A moment hierarchy for spins 1/2 on a ring of 19 with third-neighbour bonds

All 19 sites have spin s = 1/2. H = Σ J Sᵢ·Sⱼ over 38 bonds:
J = 1 on the path 1–2–…–19, 1–4, 1–17, 1–19, 2–5, 2–18, 3–6, 3–19, 4–7, 5–8, 6–9, 7–10, 8–11, 9–12, 10–13, 11–14, 12–15, 13–16, 14–17, 15–18, 16–19
It has 524,288 states and 38 site symmetries. Enclose its ground-state energy E₀.

Bounds are rounded outwards (lower ones down, upper ones up), and μ is rounded up. Gaps and percentages come from the printed bounds.

Luttinger–Tisza. The matrix J has det(x − J) = (x − 4)(x⁹ + 2x⁸ − 13x⁷ − 18x⁶ + 32x⁵ + 24x⁴ − 26x³ − 7x² + 7x − 1)². Its lowest eigenvalue is about −3.7317 (2-fold), so J + μ ⪰ 0 for μ = 3.732. Then H + ½Σ μSᵢ² is a sum of squares, and E₀ ≥ −½Σ μ s(s+1) = −½(19×3.732×0.75) ≥ −26.591. With s² instead, unentangled states have ⟨H⟩ ≥ −8.864.

Or split H into solvable pieces and their symmetry images, and add up the minima. S(A) sums the spins on the sites A:
  0.5 S₁·S(2,4,17,19) ≥ −0.5×(1/2)×(2 + 1) = −0.75 [19 images]
Pairs in several pieces get their full J: 2×0.5 = 1 on 1–2, 1–4 (and pairs equivalent by symmetry). So E₀ ≥ −19×0.75 = −14.25. Luttinger–Tisza's optimum would make 0.5 S₁·S(2,4,17,19) ≈ −1.40, below its minimum.

Singlets on 1–19, 2–18, 3–4, 5–8, 6–9, 7–10, 11–14, 12–15, 13–16 give E₀ ≤ −9×0.75 = −6.75.

Matrix-product states of spin 1/2 keeping 10, 30, 100 and 251 multiplets (3 s) certify E₀ ≤ −12.589, −12.685, −12.688 and −12.688. From below, minimize ⟨H⟩ over moments that obey ⟨O†O⟩ ≥ 0 for O in a growing span of operators, and two commutator conditions that any ground state meets. Quadratics are Sᵢ·Sⱼ, Sᵢ×Sⱼ and the symmetric traceless tensors SᵢᵃSⱼᵇ. Gaps are relative to the best trial energy, −12.688:
  the identity and the 19 spins, which is Luttinger–Tisza with the best μ (9 moments, <0.1 s): E₀ ≥ −26.589, gap 110%
  + quadratics on the 38 bonds (75 moments, 0.2 s): E₀ ≥ −13.524, gap 6.6%
  + quadratics on 95 pairs within distance 2 (282 moments, 0.5 s): E₀ ≥ −13.417, gap 5.7%
  + quadratics on all 171 pairs (369 moments, 1 s): E₀ ≥ −13.227, gap 4.2%
  + ⟨[H, Sᵢ·Sⱼ×Sₖ]⟩ = 0 (369 moments, 1 s): E₀ ≥ −13.223, gap 4.2%
  + ⟨[O†, [H, O]]⟩ ≥ 0 (369 moments, 5 s): E₀ ≥ −13.145, gap 3.6%
  + Sᵢ(Sⱼ·Sₖ) and Sᵢ·Sⱼ×Sₖ on connected sites (1962 moments, 14 s): E₀ ≥ −12.982, gap 2.3%
So −0.6833 ≤ E₀/19 ≤ −0.6677. Entanglement gains at least −8.864 + 12.688 = 3.824, and the enclosure's width, 0.294, is 7.7% of that.

The quadratics gain 13.362 in reaching −13.227. That bound falls to −13.404 (1% of the gain lost) without Sᵢ·Sⱼ, falls to −13.325 (under 1% of the gain lost) without Sᵢ×Sⱼ and falls to −13.234 (under 1% of the gain lost) without the tensors.

Uncertified mean ⟨Sᵢ·Sⱼ⟩ in the last relaxation (trial state in brackets), for 152 of the 171 pairs:
  distance 1: −0.375 (−0.366) on 19 pairs like 1–2, −0.308 (−0.302) on 19 pairs like 1–4
  distance 2: 0.224 (0.223) on 19 pairs like 1–3, 0.172 (0.171) on 19 pairs like 1–5, 0.108 (0.107) on 19 pairs like 1–7
  distance 3: −0.141 (−0.138) on 19 pairs like 1–6, −0.081 (−0.077) on 19 pairs like 1–8
  distance 4: 0.043 (0.042) on 19 pairs like 1–9
The pieces' gap of 12% arises as the trial state's unrounded correlations give 0.5 S₁·S(2,4,17,19) ≈ −0.67 against −0.75.

With ⟨H⟩ at most the trial energy, quadratics and commutators certify that in any ground state ⟨Sᵢ·Sⱼ⟩, averaged over the 19 pairs like 1–4, is in [−0.357, −0.259], below the unentangled limit −0.25. Likewise S(S+1) ≤ 2.2, so the total spin is 1/2.